Spin conditions in density-matrix bounds: HBeBH with Be–B at 3.6 Å, (3e, 6o)

The model geometry is linear, with these bond lengths in Å: Be–B 1.81; Be–H1 1.34; B–H2 1.20. From there Be–B is set to 3.6 Å, the pieces moving rigidly. H is the Coulomb Hamiltonian of 3 electrons in the 6 natural orbitals of a ²A₁ CASSCF/cc-pVDZ solution, with 4 inner orbitals (4 a₁) kept full. This finite model is defined by its integrals in double precision, and its lower bounds say nothing about the continuum.

Orbitals (C2v labels; main atomic weights):
1 (a₁): σ on B; B 2s 70%, B 2p 27%
2 (a₁): σ on Be; Be 2s 62%, Be 2p 27%
3 (b₁), 4 (b₂): B 2pπ
5 (b₁), 6 (b₂): Be 2pπ

The determinant Φ with occupations |210000⟩ and unpaired spins up lies at −40.2645 hartree. E is H's lowest doublet eigenvalue, in millihartree (mEh) from there, and −E will be called the correlation energy. How much does each way of imposing the spin tighten the lower bound, and can the bounds order the doublet and the quartet of this H?

Energy bounds are rounded outwards (lower ones down, upper ones up). The gaps and percentages that follow come from the printed numbers, and are rounded up where marked ≤.

⟨H⟩ is linear in the one- and two-electron density matrices (the moments), so its minimum under conditions that every state obeys is a lower bound, here certified in interval arithmetic. The minimizing moments are called the optimum. With annihilators a, occupations n = a†a and their total N, ⟨B†B⟩ ≥ 0 for any linear combination B of monomials aa (D), a†a† (Q) or a†a (G). For aaa (T1) or a†aa (T2), the three-electron terms cancel in ⟨B†B + BB†⟩ ≥ 0. T2′ is ⟨B†B + CC†⟩ ≥ 0, where C is of type a†aa and B adds single annihilators to it.

Full CI (18 ²A₁ functions) gives a state Ψ with the leading weights |210000⟩ 0.922, |012000⟩ 0.036, |010200⟩ 0.036, |102000⟩ 0.0022, |100200⟩ 0.0022, |101010⟩ 0.00037 and occupations 1.850, 0.995, 0.077, 0.077, 0.001, 0.001. Ψ proves E ≤ −40.996 and is numerically exact, so a lower bound's gap to that is its own slack. The lowest quartet (⁴B₂, led by |110100⟩ 0.9995, |001110⟩ 0.0004) is at most 81.772.

With only ⟨X(N − 3)⟩ = 0, for X = 1 or a†a, every spin is admitted. ⟨X(S_z − 1/2)⟩ = 0 admits every S ≥ 1/2. ⟨S²⟩ = 3/4 can also be put on spin-averaged moments. One can also fix ⟨S²⟩ together with any S_z of the doublet. In the top component, S_z = 1/2, which is Ψ's and has 2 ↑ and 1 ↓ electrons, ⟨S₋S₊⟩ = 3/4 − 1/2×3/2 = 0, so ⟨XS₊⟩ = 0 as well.

Lower bounds on E, with gaps over the correlation energy:
imposed | moments | DQG | DQG+T1 | DQG+T1+T2′ | seconds | ⟨S²⟩ at DQG
no spin | 120 | −41.751 (1.8%) | −41.549 (1.3%) | −41.016 (0.049%) | 0.04/0.06/0.3 | 0.66
S², averaged | 120 | −41.583 (1.4%) | −41.417 (1.0%) | −41.006 (0.024%) | 0.04/0.06/0.2 | 0.75
S_z = 1/2 alone | 276 | −41.052 (0.14%) | −41.027 (0.076%) | −40.997 (≤ 0.0025%) | 0.1/0.2/0.9 | 0.75
S², S_z = 1/2, S₊ | 276 | −41.051 (0.13%) | −41.024 (0.068%) | −40.997 (≤ 0.0025%) | 0.2/0.2/0.8 | 0.75

The top component closes 91% of the averaged DQG gap.

Even in the top component, the DQG optimum violates T2, for example on orbitals 1 [σ on B], 2 [σ on Be], 3 [B 2pπ] and 5 [Be 2pπ]. Take B₁ = a†₃↓a₅↑a₁↑ and B₂ = a†₃↓a₃↑a₂↑ (braces are anticommutators).
rounded mean of | Ψ | DQG
{B₁†, B₁} = n₁↑(1−n₃↓)n₅↑ + (1−n₁↑)n₃↓(1−n₅↑) = n₃↓ − n₁↑n₃↓ + n₁↑n₅↑ − n₃↓n₅↑ | 0.03629 | 0.03633
{B₂†, B₂} = n₂↑n₃↑(1−n₃↓) + (1−n₂↑)(1−n₃↑)n₃↓ | 0.00020 | 0.00018
{B₁†, B₂} = [(1−n₃↓) + n₃↓]a†₁↑a†₅↑a₃↑a₂↑ = a†₁↑a†₅↑a₃↑a₂↑ | 0.00266 | 0.00304
In the last column the cross term's size exceeds the Cauchy–Schwarz limit √(0.03633×0.00018) = 0.00256. For B = B₁ − 10B₂, ⟨B†B + BB†⟩ = 0.03633 + 100×0.00018 − 20×0.00304 = −0.00647, against 0.00309 in Ψ. Alone, this 2×2 block gives E ≥ −41.047, closing 7.3% of the gap.

With averaged moments, the DQG optimum violates T1, for example on orbitals 1 [σ on B], 2 [σ on Be] and 3, 4 [B 2pπ]. Take B₁ = a₄↓a₄↑a₃↑, B₂ = a₃↑a₁↓a₁↑ and B₃ = a₃↑a₂↓a₂↑.
rounded mean of | averaged Ψ | DQG
{B₁†, B₁} = n₃↑n₄↑n₄↓ + (1−n₃↑)(1−n₄↑)(1−n₄↓) = 1 − n₃↑ − n₄↑ − n₄↓ + n₃↑n₄↑ + n₃↑n₄↓ + n₄↑n₄↓ | 0.9227 | 0.9214
{B₂†, B₂} = n₁↑n₁↓n₃↑ + (1−n₁↑)(1−n₁↓)(1−n₃↑) | 0.0362 | 0.0376
{B₃†, B₃} = n₂↑n₂↓n₃↑ + (1−n₂↑)(1−n₂↓)(1−n₃↑) | 0.0031 | 0.0055
{B₁†, B₂} = [n₃↑ + (1−n₃↑)]a†₄↑a†₄↓a₁↓a₁↑ = a†₄↑a†₄↓a₁↓a₁↑ | −0.1825 | −0.1843
{B₁†, B₃} = [n₃↑ + (1−n₃↑)]a†₄↑a†₄↓a₂↓a₂↑ = a†₄↑a†₄↓a₂↓a₂↑ | −0.0009 | 0.0006
{B₂†, B₃} = [n₃↑ + (1−n₃↑)]a†₁↑a†₁↓a₂↓a₂↑ = a†₁↑a†₁↓a₂↓a₂↑ | 0.0000 | −0.0070
For B = B₁ + 4B₂ + 3B₃, the last column gives ⟨B†B + BB†⟩ = 0.9214 + 16×0.0376 + 9×0.0055 − 8×0.1843 + 6×0.0006 − 24×0.0070 = −0.0663, against 0.0644 in the averaged Ψ.

With averaged moments, the DQG optimum violates T2, for example on orbitals 1 [σ on B] and 2 [σ on Be]. For B = a†₁↓a₂↑a₁↑, {B†, B} = n₁↑(1−n₁↓)n₂↑ + (1−n₁↑)n₁↓(1−n₂↑) = n₁↓ − n₁↑n₁↓ + n₁↑n₂↑ − n₁↓n₂↑ has the mean 0.003 in the averaged Ψ, but −0.011 in that optimum.

The quartet is bounded with averaged moments and ⟨S²⟩ = 15/4. With the top component's bounds and the two trial energies, that encloses its height above the doublet.
conditions | quartet ≥ | at least | at most
DQG | 81.702 | 81.702 − (−40.996) = 122.698 | 81.772 − (−41.051) = 122.823
DQG+T1 | 81.702 | 81.702 − (−40.996) = 122.698 | 81.772 − (−41.024) = 122.796
DQG+T1+T2′ | 81.769 | 81.769 − (−40.996) = 122.765 | 81.772 − (−40.997) = 122.769
DQG proves that the doublet is the lower of the two in these orbitals, and the last rung pins the splitting to a width of 0.004, or 0.0033% of the trial energies' difference.